Casimir inequalities for a spin-(½, ½, 1, 1, 1) Heisenberg branched chain with five sites and two pendant spins per cell

Each cell n ∈ ℤ has spins aₙ, bₙ, cₙ, dₙ and fₙ of lengths ½, ½, 1, 1 and 1 (ħ = 1), and

H = Σₙ [aₙ·bₙ + bₙ·cₙ + bₙ·fₙ + fₙ·bₙ₊₁ + cₙ·dₙ].

Bound the ground-state energy per cell, e, in exact rationals by adding angular momenta.

Bounds and percentage ranges are rounded outwards (lower ends down, upper ends up), but a fraction's decimal after ≈ is rounded to the nearest. The gap and percentages come from the printed bounds.

Averaged over n, let x = ⟨aₙ·bₙ⟩, y = ⟨bₙ·cₙ⟩, z = ⟨bₙ·fₙ + fₙ·bₙ₊₁⟩/2 and u = ⟨cₙ·dₙ⟩, so that e = x + y + 2z + u. A block here is two groups of spins, with one coupling inside each and one between them. The pairs in a group of total length A add up to [A(A + 1) − Σs(s + 1)]/2, and groups of lengths A ≥ B have a scalar product in [−B(A + 1), AB]. A block's lowest level, averaged over its images under the lattice's symmetries, is a linear inequality on the means, and a linear program combines these.

Single bonds give x ≥ −3/4, y ≥ −1, z ≥ −1 and u ≥ −2, so e ≥ −3/4 − 1 − 2 − 2 = −23/4 = −5.75.

Blocks of three spins:
- b₂·(f₁ + a₂) ≥ −½×(3/2 + 1), so x + z ≥ −5/4 (the last optimum had −7/4).
- c₁·(b₁ + d₁) ≥ −1×(3/2 + 1), so y + u ≥ −5/2 (was −3).
- b₂·(f₁ + f₂) ≥ −½×(2 + 1), so z ≥ −3/4 (was −1).
Then e = (x + z) + (y + u) + z ≥ −5/4 − 5/2 − 3/4 = −9/2 = −4.5. An optimal point is x = −1/2, y = −3/4, z = −3/4, u = −7/4.

Blocks of four spins:
- b₂·(f₁ + a₂ + f₂) ≥ −½×(5/2 + 1), so x + 2z ≥ −7/4 (was −2).
Then e = (x + 2z) + (y + u) ≥ −7/4 − 5/2 = −17/4 = −4.25. An optimal point is x = −3/4, y = −1/2, z = −1/2, u = −2. Such blocks of five or six gain nothing in x, y, z and u alone.

All two-group blocks of up to six among seven consecutive spins (ordered a₁, b₁, c₁, d₁, f₁, a₂, …), with 23 unknowns, stay at −17/4.

From above, take products of blocks in which two groups at full length are coupled to their least total spin. The projection theorem gives the moments, and a bond between blocks has their product. Periods of 1 and 2 cells were searched.
- Single spins, repeated every cell: point a₁, c₁, f₁ up and b₁, d₁ down. Then x = −1/4, y = −1/2, z = −1/2 and u = −1, so e ≤ −11/4 = −2.75.
- Pairs, repeated every cell: couple c₁ with d₁ to a singlet, so that ⟨c₁·d₁⟩ = −2; point a₁, f₁ up and b₁ down. Then x = −1/4, y = 0, z = −1/2 and u = −2, so e ≤ −13/4 = −3.25.
- Up to five spins, repeated every two cells: couple c₁ with d₁ to a singlet, so that ⟨c₁·d₁⟩ = −2; likewise c₂ with d₂; couple f₁ + a₂ + f₂ (spin 5/2) with b₂ to total spin 2, pointing up, so that, for example, ⟨a₂·b₂⟩ = −7/20, ⟨f₁·b₂⟩ = −7/10, ⟨aᶻ₂⟩ = 7/15, ⟨fᶻ₁⟩ = 14/15 and ⟨bᶻ₂⟩ = −1/3; point a₁ up and b₁ down. Then x = (−1/4 − 7/20)/2 = −3/10, y = 0, z = (−2×7/10 − 2×7/15)/4 = −7/12 and u = −2, so e ≤ −52/15 ≈ −3.4667.

Numerically, locally translation-invariant density matrices on 9 spins certify e ≥ −3.956 (2 s for the best cluster tried), and a matrix-product state of bond dimension 32 certifies e ≤ −3.931 (0.7 s). The gap between the rational bounds −17/4 and −52/15 is 0.783, about 20% of |e| ≈ 3.931. By the numerical bounds, the rational lower bound's own error is 37 to 41% of that gap.

The matrix-product state has x = −0.347, y = −0.426, z = −0.636 and u = −1.886 (uncertified). Its excess over −17/4 is the sum of each inequality's slack times its multiplier:

inequality | slack | multiplier | product
x + 2z ≥ −7/4 | 0.131 | 1 | 0.131
y + u ≥ −5/2 | 0.188 | 1 | 0.188

These products, from the rounded means, add up to 0.319.